Bounds on the spin states of a linear bridge between formally t₂g¹ and t₂g⁴ ions

The cluster has eight orbitals and nine electrons, with model parameters in eV:
- ion A: orbitals xz, yz and xy at ε = −1, with xz and yz raised by 0.5; U = 8, J = 1
- ligand L: orbitals x and y at ε = −6; U = 3, J = 0.6
- ion B: orbitals xz, yz and xy at ε = −20, with xz and yz raised by 0.5; U = 8, J = 1
Each atom has Σ εᵢnᵢ + U Σ nᵢ↑nᵢ↓, plus Kanamori's (U − 5J/2)nᵢnⱼ − 2J Sᵢ·Sⱼ + J(c†ᵢ↑c†ᵢ↓cⱼ↓cⱼ↑ + h.c.) for each pair of its orbitals. The hopping −t Σσ (c†ᵢσ cⱼσ + h.c.) has t = 0.6 for A(xz)–L(x), A(yz)–L(y), B(xz)–L(x) and B(yz)–L(y).

E(S) is this finite model's lowest energy with total spin S, measured from −57 eV, the rounded minimum without hopping. Which spin is lowest, and how much of the Hilbert space does a proof need?

Bounds are rounded outwards (lower ones down, upper ones up, after a tiny safety margin that can shift even round values). Unless stated otherwise, differences and percentages come from the printed numbers.

Write n(s) for an atom with n electrons and spin s. The atomic multiplets used below are
- A: 1(1/2) at −1; 2(1) at 3.5; 2(0) at 5.5; 3(3/2) at 13; 3(1/2) at 16
- L: 2(1) at −10.8; 2(0) at −9.6 and −8.4; 3(1/2) at −12; 4(0) at −12
- B: 3(1/2) at −41.118; 4(1) at −44; 4(0) at −42; 5(1/2) at −38.5

Sort the states of spin S into classes by the multiplet on each atom. If a state's parts have lengths xₖ, then ⟨H⟩ ≥ Σ fₖxₖ² − 2Σ τₖₗxₖxₗ, where fₖ is class k's atomic energy and τₖₗ, for l < k, is the norm of the hopping between two classes. So this comparison matrix's lowest eigenvalue bounds E(S) from below. H also conserves the parity of the electron count in each of {A(xz), L(x), B(xz)}, {A(yz), L(y), B(yz)}, A(xy) and B(xy), so each parity sector can have its own matrix, and E(S) is at least the least of their bounds. Numerically a lowest state lies in (odd, odd, odd, even) for S = 1/2 and 3/2. There the matrix has 111 classes for S = 1/2 and 79 classes for S = 3/2, of which the table lists the main ones.

class | A L B | f | τ to earlier rows, S = 1/2 | τ to earlier rows, S = 3/2 | x² at the bound, S = 3/2 | true weight
1 | 1(1/2) 4(0) 4(1) | 0 | – | – | 0.921 | 0.925
2 | 1(1/2) 4(0) 4(0) | 2 | – | no such state | – | –
3 | 2(1) 3(1/2) 4(1) | 4.5 | 1.04 to 1 | 1.04 to 1 | 0.049 | 0.046
4 | 1(1/2) 3(1/2) 5(1/2) | 5.5 | 0.849 to 1, 0.849 to 2 | 0.849 to 1 | 0.021 | 0.021
5 | 2(0) 3(1/2) 4(1) | 6.5 | 0.600 to 1 | 0.600 to 1 | 0.007 | 0.007
6 | 2(1) 3(1/2) 4(0) | 6.5 | 1.04 to 2 | – | 0.00004 | <10⁻⁵
7 | 2(1) 4(0) 3(1/2) | 7.382 | 0.625 to 3, 0.510 to 6 | 0.625 to 3, 0.510 to 6 | 0.0003 | 0.0001
8 | 2(1) 2(1) 5(1/2) | 11.2 | 0.600 to 3, 0.735 to 4, 0.735 to 6 | 0.600 to 3, 0.600 to 4, 0.735 to 6 | 0.0004 | 0.0003
9 | 2(1) 2(0) 5(1/2) | 12.4 | 0.735 to 3, 0.600 to 4, 0.600 to 6 | 0.735 to 3, 0.600 to 4, 0.600 to 6 | 0.0004 | 0.0002
10 | 2(1) 2(0) 5(1/2) | 13.6 | 0.520 to 3, 0.424 to 4, 0.424 to 6 | 0.520 to 3, 0.424 to 4, 0.424 to 6 | 0.0002 | 0.0001
11 | 2(0) 2(0) 5(1/2) | 14.4 | 0.600 to 4, 0.735 to 5 | no such state | – | –
12 | 3(3/2) 2(1) 4(1) | 15.2 | 0.980 to 3 | 0.980 to 3 | 0.0002 | 0.0002
13 | 3(1/2) 2(1) 4(1) | 18.2 | 0.600 to 3, 0.900 to 5 | 0.600 to 3, 0.900 to 5 | 0.0001 | 0.00004
14 | 3(1/2) 2(0) 4(1) | 19.4 | 0.735 to 3, 0.520 to 5 | 0.735 to 3, 0.520 to 5 | 0.0001 | 0.0001
the rest | … | … | … | … | 0.0004 | 0.0002

With their entries unrounded, the whole matrices' lowest eigenvalues are at least −0.4342 and −0.4217. Next, keep all states below a cut in f. Alone they give an upper bound. Keeping their coupling to the rest, whose own block is replaced by floors from its comparison matrix, gives a lower bound. For S = 3/2 the cuts keep 5, 9, 52, 159 and 241 of 1344 states. The last row is a verified diagonalization, and the others took 68 s in all.

method | E(1/2) | E(3/2)
classes by charge alone | ≥ −0.4655 | ≥ −0.4553
classes by multiplet | ≥ −0.4433 | ≥ −0.4246
classes by multiplet and parity | ≥ −0.4342 | ≥ −0.4217
cut at 1 eV | [−0.435, 0.001] | [−0.422, 0.001]
cut at 3 eV | [−0.435, 0.001] | [−0.422, 0.001]
cut at 6 eV | [−0.4341, −0.3460] | [−0.4216, −0.3460]
cut at 10 eV | [−0.4176, −0.3955] | [−0.4191, −0.3962]
cut at 16 eV | [−0.4108, −0.4054] | [−0.4123, −0.4068]
all states | [−0.40979, −0.40978] | [−0.41121, −0.41120]

For S = 3/2 the multiplet bound in the sector shown misses the last row's upper end by 0.0105 eV, or 2.6% of |E(3/2)|, which measures the gain from hopping. Making the true state's couplings between classes all negative accounts for 0.4% of the unrounded slack; that part is interference around loops of classes. The ground state is a quartet, as the same diagonalization puts the spins not shown at or above 3.751 eV, and the doublet is 1.41 to 1.43 meV higher. Given its upper bound, the rows down to the cut at 16 eV already exclude the other spin shown. Comparing the bounds by multiplet and parity with each other would wrongly favour S = 1/2.

With every hopping scaled, the bound by multiplet and parity and a Lanczos vector give these brackets.

factor | E(1/2) | E(3/2) | width/|E(3/2)|
0.25 | [−0.02668, −0.02657] | [−0.02663, −0.02657] | 0.23%
0.5 | [−0.1071, −0.1054] | [−0.10626, −0.10556] | 0.66%
1.5 | [−0.998, −0.884] | [−0.939, −0.890] | 5.5%
2 | [−1.814, −1.497] | [−1.648, −1.512] | 9.0%